Exact dimer ground states of a spin-½ chain with two dimers per cell

Each cell n ∈ ℤ has spins aₙ, bₙ, cₙ and dₙ of length ½ (ħ = 1), in that order. With Tₙ = aₙ + bₙ and Uₙ = cₙ + dₙ,

H = D + λV, D = Σₙ [0.5 Tₙ² + 0.5 Uₙ²], V = Σₙ [dₙ·Tₙ₊₁ + bₙ·Uₙ + 2 dₙ₊₁·Uₙ].

Singlets on these dimers have energy 0. Bracket the range −λ₋ ≤ λ ≤ λ₊ in which no state is lower.

Bounds are rounded outwards (lower ones down, upper ones up), but values after ≈ are rounded to the nearest. Percentages come from the printed bounds.

If C is a spin, or a sum of spins, outside a dimer of total spin T, and has length at most ℓ, then −r T²/2 ≤ C·T ≤ ℓ T²/2, with r = 1 for ℓ = ½ and ℓ + 1 otherwise, the triplet being the worst case. H ≥ 0 as long as each dimer's term in D pays for its terms in λV.

For λ > 0, the terms of V, grouped by dimer, obey dₙ₋₁·Tₙ ≥ −Tₙ²/2 and (bₙ + dₙ₊₁)·Uₙ + dₙ₊₁·Uₙ ≥ −(2 + 1) Uₙ²/2, so λ₊ ≥ 1/3. H is also the sum of the translates of

0.5 T₂² + (5/12) U₁² + (1/12) U₂² + λ[d₁·T₂ + b₂·U₂ + 2 d₂·U₁],

which on c₁…d₂ first turns negative at |λ| = 0.4351 for total spin 0, 0.4451 for 1 and 1.2130 for 2 (and no sooner for any other), so λ₊ ≥ 0.435.

Any state with ⟨λV⟩ < 0 wins once |λ| > ⟨D⟩/|⟨V⟩|. Trial states that gained little or nothing are left out. As a product state that repeats every cell, couple a₁ with b₁ to a singlet, so that ⟨a₁·b₁⟩ = −3/4; likewise c₁ with d₂. Per cell this has ⟨D⟩ = 3/4 and ⟨V⟩ = −3/2, so λ₊ ≤ 1/2. Matrix-product states of bond dimension χ give λ₊ ≤ 0.8617/1.7897 ≤ 0.4815 (χ = 4), 0.8113/1.7391 ≤ 0.4666 (χ = 8) and 0.7945/1.7048 ≤ 0.4661 (χ = 16). Sharing each term among its copies in a cluster, equally or optimally, gives these lower bounds on λ₊:

best cluster tried of each length | equal shares | optimized | short of 0.4661 by | time
c₁…d₂ | 0.377 | 0.435 | 6.7% | 0.03 s
b₁…d₂ | 0.312 | 0.437 | 6.2% | 0.03 s
c₁…b₃ | 0.370 | 0.4379 | 6.1% | 0.05 s
d₁…d₃ | 0.3639 | 0.439 | 5.8% | 0.08 s
c₁…d₃ | 0.407 | 0.452 | 3.0% | 0.2 s
c₁…a₄ | 0.407 | 0.452 | 3.0% | 0.8 s
a₁…d₃ | 0.398 | 0.452 | 3.0% | 4 s

So 0.452 ≤ λ₊ ≤ 0.4661. The lower bound comes from the row c₁…d₃, and the upper from the state with χ = 16, by separate certificates that are not printed.

For λ < 0, the terms of −V, grouped by dimer, obey −dₙ₋₁·Tₙ ≥ −(1/2) Tₙ²/2 and −(bₙ + dₙ₊₁)·Uₙ − dₙ₊₁·Uₙ ≥ −(1 + 1/2) Uₙ²/2, so λ₋ ≥ 2/3. H is also the sum of the translates of

0.5 T₂² + 0.375 U₁² + 0.125 U₂² + λ[d₁·T₂ + b₂·U₂ + 2 d₂·U₁],

which on c₁…d₂ first turns negative at |λ| = 7.2982 for total spin 0, 0.7904 for 1, 0.7889 for 2 and 1.0000 for 3, so λ₋ ≥ 0.788.

As a product state that repeats every cell, couple b₁ + c₁ (spin 1) with a₁ to total spin ½, pointing up, so that, for example, ⟨a₁·b₁⟩ = −1/2, ⟨bᶻ₁⟩ = 1/3 and ⟨aᶻ₁⟩ = −1/6; point d₁ up. Per cell this has ⟨D⟩ = 7/6 and ⟨V⟩ = 4/3, so λ₋ ≤ 7/8 ≈ 0.8750. Matrix-product states give λ₋ ≤ 1.1462/1.4258 ≤ 0.8039 (χ = 4) and 1.1173/1.3992 ≤ 0.7986 (χ = 8). Clusters give these lower bounds on λ₋:

best cluster tried of each length | equal shares | optimized | short of 0.7986 by | time
c₁…d₂ | 0.621 | 0.7888 | 1.2% | 0.02 s
c₁…a₃ | 0.621 | 0.7888 | 1.2% | 0.03 s
c₁…b₃ | 0.614 | 0.7888 | 1.2% | 0.05 s
d₁…d₃ | 0.570 | 0.7889 | 1.2% | 0.07 s
c₁…d₃ | 0.675 | 0.7930 | 0.70% | 0.1 s
c₁…a₄ | 0.675 | 0.7930 | 0.70% | 0.5 s
a₁…d₃ | 0.653 | 0.7931 | 0.69% | 3 s

So 0.7931 ≤ λ₋ ≤ 0.7986. The lower bound comes from the row a₁…d₃, and the upper from the state with χ = 8, by separate certificates that are not printed.